Quenched free energy of a disordered Widom–Rowlinson chain

Two species share an infinite chain, one particle to a site, and unlike ones may not be neighbours. A step adds a site, with weight u or v for a particle of the first or second species, or w if it is empty. Steps are independently of type A with (u, v, w) = (1, 4, 1), B with (u, v, w) = (4, 1, 1) or C with (u, v, w) = (1, 1, 4), equally likely. Bound γ = lim ⟨ln Z⟩/N = −βf per step.

Bounds are rounded outwards (lower ones down, upper ones up), and the gaps between them come from the printed numbers.

The state is the last site: empty, first or second species. From the old state (row) to the new (column), the transfer matrices are A = [1 1 4; 1 1 0; 1 0 4], B = [1 4 1; 1 4 0; 1 0 1] and C = [4 1 1; 4 1 0; 4 0 1].

By Jensen, averaging Z itself bounds γ from above: (1/3)A + (1/3)B + (1/3)C = [2 2 2; 2 2 0; 2 0 2] has the characteristic polynomial λ³ − 6λ² + 4λ + 8 and top eigenvalue 2 + 2√2 ≈ 4.8284, so γ ≤ 1.5746. Multiplying each type's matrix by some c > 0 only adds ⟨ln c⟩ to γ, but can improve this annealed bound (Morita). Annealing shifts the types' frequencies to 7/24, 7/24 and 5/12, and c = (3, 3, 2) counters that. It gives [14 17 17; 14 17 0; 14 0 17]/3, with eigenvalue (31 + √1913)/6 ≈ 12.4563, and subtracting (1/3) ln 3 + (1/3) ln 3 + (1/3) ln 2 leaves γ ≤ 1.5588. Such weights on runs of 2 and 3 steps give 1.5531 and 1.55224. From below, ln Z is convex in the entries' logarithms, so each entry may be replaced by its geometric mean: [1.5874 1.5874 1.5874; 1.5874 1.5874 0; 1.5874 0 1.5874] has eigenvalue 3.8323, and γ ≥ 1.3434.

End the product of matrices with the column e = (2, 1, 1), which doesn't change γ. A step M after the k steps W multiplies Z by a weighted mean of the ratios of WMe's components to We's, whatever came earlier. So the mean logarithms of the least and greatest ratio bound γ.
k = 0: Ae = (7, 3, 6): 3 to 6; Be = (7, 6, 3): 3 to 6; Ce = (10, 9, 9): 5 to 9. So (2/3) ln 3 + (1/3) ln 5 ≤ γ ≤ (2/3) ln 6 + (1/3) ln 9, or 1.268 ≤ γ ≤ 1.927.
k = 1: AAe = (34, 10, 31): 10/3 to 31/6; ABe = (25, 13, 19): 19/6 to 13/3; ACe = (55, 19, 46): 19/3 to 55/7; BAe = (25, 19, 13): 19/6 to 13/3; BBe = (34, 31, 10): 10/3 to 31/6; BCe = (55, 46, 19): 19/3 to 55/7; CAe = (37, 31, 34): 31/9 to 34/9; CBe = (37, 34, 31): 31/9 to 34/9; CCe = (58, 49, 49): 49/9 to 29/5. So 1.397 ≤ γ ≤ 1.640.
k = 2: AAAe = (168, 44, 158): 22/5 to 158/31; AABe = (114, 38, 101): 101/31 to 19/5; AACe = (258, 74, 239): 37/5 to 239/31; ABAe = (96, 44, 77): 44/13 to 77/19; ABBe = (105, 65, 74): 74/19 to 5; ABCe = (177, 101, 131): 131/19 to 101/13; ACAe = (204, 68, 173): 68/19 to 173/46; ACBe = (195, 71, 161): 7/2 to 71/19; ACCe = (303, 107, 254): 303/55 to 107/19; BAAe = (105, 74, 65): 74/19 to 5; BABe = (96, 77, 44): 44/13 to 77/19; BACe = (177, 131, 101): 131/19 to 101/13; BBAe = (114, 101, 38): 101/31 to 19/5; BBBe = (168, 158, 44): 22/5 to 158/31; BBCe = (258, 239, 74): 37/5 to 239/31; BCAe = (195, 161, 71): 7/2 to 71/19; BCBe = (204, 173, 68): 68/19 to 173/46; BCCe = (303, 254, 107): 303/55 to 107/19; CAAe = (177, 146, 167): 146/31 to 167/34; CABe = (132, 113, 119): 7/2 to 113/31; CACe = (285, 239, 266): 285/37 to 133/17; CBAe = (132, 119, 113): 7/2 to 113/31; CBBe = (177, 167, 146): 146/31 to 167/34; CBCe = (285, 266, 239): 285/37 to 133/17; CCAe = (213, 179, 182): 179/49 to 26/7; CCBe = (213, 182, 179): 179/49 to 26/7; CCCe = (330, 281, 281): 165/29 to 281/49. So 1.512 ≤ γ ≤ 1.598.

Gaps are relative to the plain annealed bound's excess over the last row's midpoint, 0.0225.
k | sequences | γ ≥ | γ ≤ | gap | time
2 | 27 | 1.512 | 1.598 | 382% | <0.01 s
3 | 81 | 1.535 | 1.568 | 147% | <0.01 s
4 | 243 | 1.546 | 1.559 | 58% | <0.01 s
5 | 729 | 1.5497 | 1.5543 | 20% | <0.01 s
6 | 2,187 | 1.5512 | 1.5530 | 8.0% | 0.02 s
7 | 6,561 | 1.55173 | 1.55238 | 2.9% | 0.04 s
8 | 19,683 | 1.55193 | 1.55218 | 1.1% | 0.1 s
10 | 177,147 | 1.552038 | 1.552073 | 0.16% | 1 s

The periodic chain ABC = [76 14 11; 44 10 3; 56 9 10] grows at 1.5075 per step, below γ. Long pure stretches, with eigenvalues 5.0514, 5.0514 and (5 + √41)/2, give 1.6600, above γ.